Handy–Bessis bounds for the potential 0.5/r³ − 0.5r² + r⁶ (two dimensions, ℓ = 0)

A particle in two dimensions has H = ½p² + V(r), with V = 0.5/r³ − 0.5r² + r⁶ and ħ = m = 1. Its angular momentum is ℓ = 0. Bound the lowest level of this sector, E₀.

Bounds, including derived ones, are rounded outwards (lower ones down, upper ones up). Widths come from the printed numbers.

The reduced radial function u obeys −0.5u″ + Uu = Eu, with U = 0.5r⁻³ − 0.125r⁻² − 0.5r² + r⁶, and vanishes at the origin faster than any power. The lowest state has no node, so μₜ = ∫rᵗu dr are the moments of a positive measure. For a test function h, (H − E)h = R with
  R = −0.5h″ + (r⁶ − 0.5r² − 0.125r⁻² + 0.5r⁻³ − E)h.
At E = E₀, ∫Ru dr = 0. Taking h = rᵗ for any integer t gives
  μₜ₊₆ − 0.5μₜ₊₂ − Eμₜ − 0.125(2t − 1)²μₜ₋₂ + 0.5μₜ₋₃ = 0
With μ₀ = 1, in terms of E, μ₁, μ₋₁, μ₂, μ₋₂, μ₃, μ₋₃, μ₄ and μ₋₄,
  μ₆ = E + 0.5μ₂ + 0.125μ₋₂ − 0.5μ₋₃
  μ₅ = 0.5μ₁ + Eμ₋₁ + 1.125μ₋₃ − 0.5μ₋₄
  μ₇ = Eμ₁ + 0.125μ₋₁ − 0.5μ₋₂ + 0.5μ₃
  μ₋₅ = 1 + 2Eμ₋₂ − 2μ₄ + 6.25μ₋₄

Their Hankel matrix must be positive, also when weighted by r. Where that fails, some h has R > 0, which the integral above forbids at E₀. The table has the best bounds found as more moments are used, each with an exactly checked h. Diagonalization guides the search for E. The interval's width is relative to the first excitation energy in this sector, E₁ − E₀ ≈ 8.00.

moments | matrix size | E₀ | width | seconds
r⁻⁶ to r⁴ | 6 | ≥ −18.2 | — | 0.04
r⁻⁷ to r⁵ | 7 | ≥ −0.4 | — | 0.04
r⁻⁸ to r⁶ | 8 | ≥ 1.0 | — | 0.05
r⁻⁹ to r⁷ | 9 | ≥ 1.1 | — | 0.07
r⁻¹¹ to r⁹ | 11 | [3.0, 50.5] | 5.9 | 0.2
r⁻¹³ to r¹¹ | 13 | [3.5, 4.40] | 0.11 | 0.2
r⁻¹⁵ to r¹³ | 15 | [3.98, 4.24] | 0.033 | 0.3
r⁻¹⁷ to r¹⁵ | 17 | [4.041, 4.092] | 0.0064 | 0.4
r⁻²¹ to r¹⁹ | 21 | [4.0671, 4.0699] | 3.5×10⁻⁴ | 0.8

With moments from r⁻¹³ to r¹¹: without the matrix weighted by r, only E₀ ≥ 1.3 is found.

Let E* be the lowest level for ℓ = 1. With test functions h,
  R = −0.5h″ + (r⁶ − 0.5r² + 0.375r⁻² + 0.5r⁻³ − E)h
  μₜ₊₆ − 0.5μₜ₊₂ − Eμₜ − 0.125(2t + 1)(2t − 3)μₜ₋₂ + 0.5μₜ₋₃ = 0
  μ₆ = E + 0.5μ₂ − 0.375μ₋₂ − 0.5μ₋₃
  μ₅ = 0.5μ₁ + Eμ₋₁ + 0.625μ₋₃ − 0.5μ₋₄
  μ₇ = Eμ₁ − 0.375μ₋₁ − 0.5μ₋₂ + 0.5μ₃
Moments from r⁻²¹ to r¹⁹ put E* in [4.8278, 4.8310], and E* − E₀ in [0.7579, 0.7639].